Lowest energy at 3/2 flux quanta per cell in a hexagonal lattice with plane group p3m1

A spinless charge in the infinite plane has H = (−i∇ − A)² + V, with

V = 0.05 C₁ + 0.05 C₂ − 0.05 C₃
C₁ = cos x + cos y + cos(x − y)
C₂ = sin x − sin y − sin(x − y)
C₃ = cos(2x − y) + cos(x − 2y) + cos(x + y)

The coordinates are the phases bᵢ·r of the cell's reciprocal basis, so ∇² = ∂x² + ∂x∂y + ∂y², with energies in units of ħ²b₁²/2m. Reciprocal vectors G = (h, j) have integer entries, and |G|² = h² + hj + j². Lengths are in units of 1/b₁. The field B = curl A is uniform, and B times the cell's area is 2π × 3/2. Bound the bottom E₀ of the spectrum.

Bounds are rounded outwards (lower ones down, upper ones up) unless marked ≈, and the factors exp(−X/2) and √(1 − exp(−X)) below are rounded up. Percentages come from the printed numbers.

The cell's area is 4π²/√0.75, so B ≈ 0.20674834, and without V the Landau levels are (2n + 1)B. Term by term V ≥ −(0.05×3 + 0.05×3 + 0.05×3) = −0.45, and subdividing the cell proves V ≥ v = −0.355. Hence E₀ ≥ B + v ≥ −0.1483. By the diamagnetic inequality, E₀ is also at least its value with no field, which plane waves put above −0.0099. To mix the two, let K = (−i∇ − A)² ≥ B and write H = 0.7K + (0.3K + V). The bracket is at least the bottom of −0.3∇² + V, which plane waves put above −0.0423. So E₀ ≥ 0.7B − 0.0423 ≥ 0.1024, better than either.

Let P project on the lowest Landau level. It turns a wave exp(iG·r) into exp(−X/2) times a unitary, with X = |G|²/2B. These are the waves of V and V²:

wave | G² | sum of coefficients' sizes ≤ | X | exp(−X/2) ≤
C₁ | 1 | 3 | 2.418 | 0.299
C₂ | 1 | 3 | 2.418 | 0.299
C₃ | 3 | 3 | 7.255 | 0.027
C₄ = cos 2x + cos 2y + cos(2x − 2y) | 4 | 3 | 9.67 | 0.008
C₅ = sin 2x − sin 2y − sin(2x − 2y) | 4 | 3 | 9.67 | 0.008
C₆ = cos(3x − 2y) + cos(3x − y) + cos(2x − 3y) + cos(2x + y) + cos(x − 3y) + cos(x + 2y) | 7 | 6 | 16.9 | 0.001
C₇ = sin(3x − 2y) − sin(3x − y) + sin(2x − 3y) − sin(2x + y) − sin(x − 3y) + sin(x + 2y) | 7 | 6 | 16.9 | 0.001
C₈ = cos 3x + cos 3y + cos(3x − 3y) | 9 | 3 | 21.8 | 0.001
C₉ = cos(4x − 2y) + cos(2x − 4y) + cos(2x + 2y) | 12 | 3 | 29.0 | 0.001

So ‖PVP‖ ≤ 0.15×0.299 + 0.15×0.299 + 0.15×0.027 = 0.09375. Each wave leaks out of the level with amplitude √(1 − exp(−X)), so the squared coupling to higher levels is at most (0.15×0.955 + 0.15×0.955 + 0.15×1)² ≤ 0.1906. It's also at most ‖PV²P‖, and
V² = 0.01125 − 0.005 C₁ − 0.01 C₂ + 0.0075 C₃ − 0.005 C₄ + 0.0075 C₅ − 0.0025 C₆ + 0.0025 C₇ + 0.0025 C₈ + 0.00125 C₉
makes that at most 0.01125 + 0.015×0.299 + 0.03×0.299 + 0.0225×0.027 + 0.015×0.008 + 0.0225×0.008 + 0.015×0.001 + 0.015×0.001 + 0.0075×0.001 + 0.00375×0.001 ≤ 0.0257. The two blocks of H are at least B − 0.09375 ≥ 0.11299 and 3B + v ≥ 0.26524. The 2×2 matrix with that diagonal and squared coupling 0.0257 gives E₀ ≥ 0.0116, which is no improvement. From above, the level's Gaussian state damps each wave by exp(−X). Centred at (4/3, 2/3)π, where C₁ ≈ −1.500, C₂ ≈ −2.598 and C₃ ≈ 3.000, it gives E₀ ≤ 0.1884.

The unitaries for (1, 0) and (0, 1) commute up to exp(±2πi × 2/3), so they reduce to 3×3 clock and shift matrices, times phases exp(iθ₁) and exp(iθ₂). Now let P keep N levels. At each θ, Ritz's method gives an upper bound. Any E < (2N + 1)B + v is a lower one if no eigenvalue falls below it on subtracting [PV²P − (PVP)²]/[(2N + 1)B + v − E] (Schur). The best state's energy is stationary in θ, so a grid of half-spacing δ misses it by at most ½Σ|V(G)|(|h| + |j|)²δ² ≈ 0.762δ², an allowance that the lower bounds include.

N | (2N + 1)B + v | E₀ ≥ | E₀ ≤ | width/(B − E₀) | allowance for θ | time
1 | 0.27 | 0.0882 | 0.1769 | 207% | 0.0026 | 0.1 s
2 | 0.68 | 0.1485 | 0.1752 | 62% | 0.00029 | 1.4 s
4 | 1.51 | 0.1616 | 0.1658 | 9.8% | 3.2×10⁻⁵ | 3.1 s
8 | 3.16 | 0.16375 | 0.16458 | 1.9% | 3.5×10⁻⁶ | 5.5 s
20 | 8.12 | 0.1639451 | 0.1639493 | 0.0098% | 3.5×10⁻⁶ | 12 s

So 0.1639451 ≤ E₀ ≤ 0.1639493, and the lattice lowers the energy by between 0.0427990 and 0.0428033. The lowest level's upper bound alone finds 70% of the proved 0.0427990. At other fields:

flux quanta | B | E₀ | B − E₀
0 | 0 | [−0.0099, −0.0098] | [0.0098, 0.0099]
1 | 0.13783 | [0.1030, 0.1031] | [0.0347, 0.0349]
3/2 | 0.20674834 | [0.1639451, 0.1639493] | [0.0427990, 0.0428033]
4 | 0.55133 | [0.4448, 0.4450] | [0.1063, 0.1066]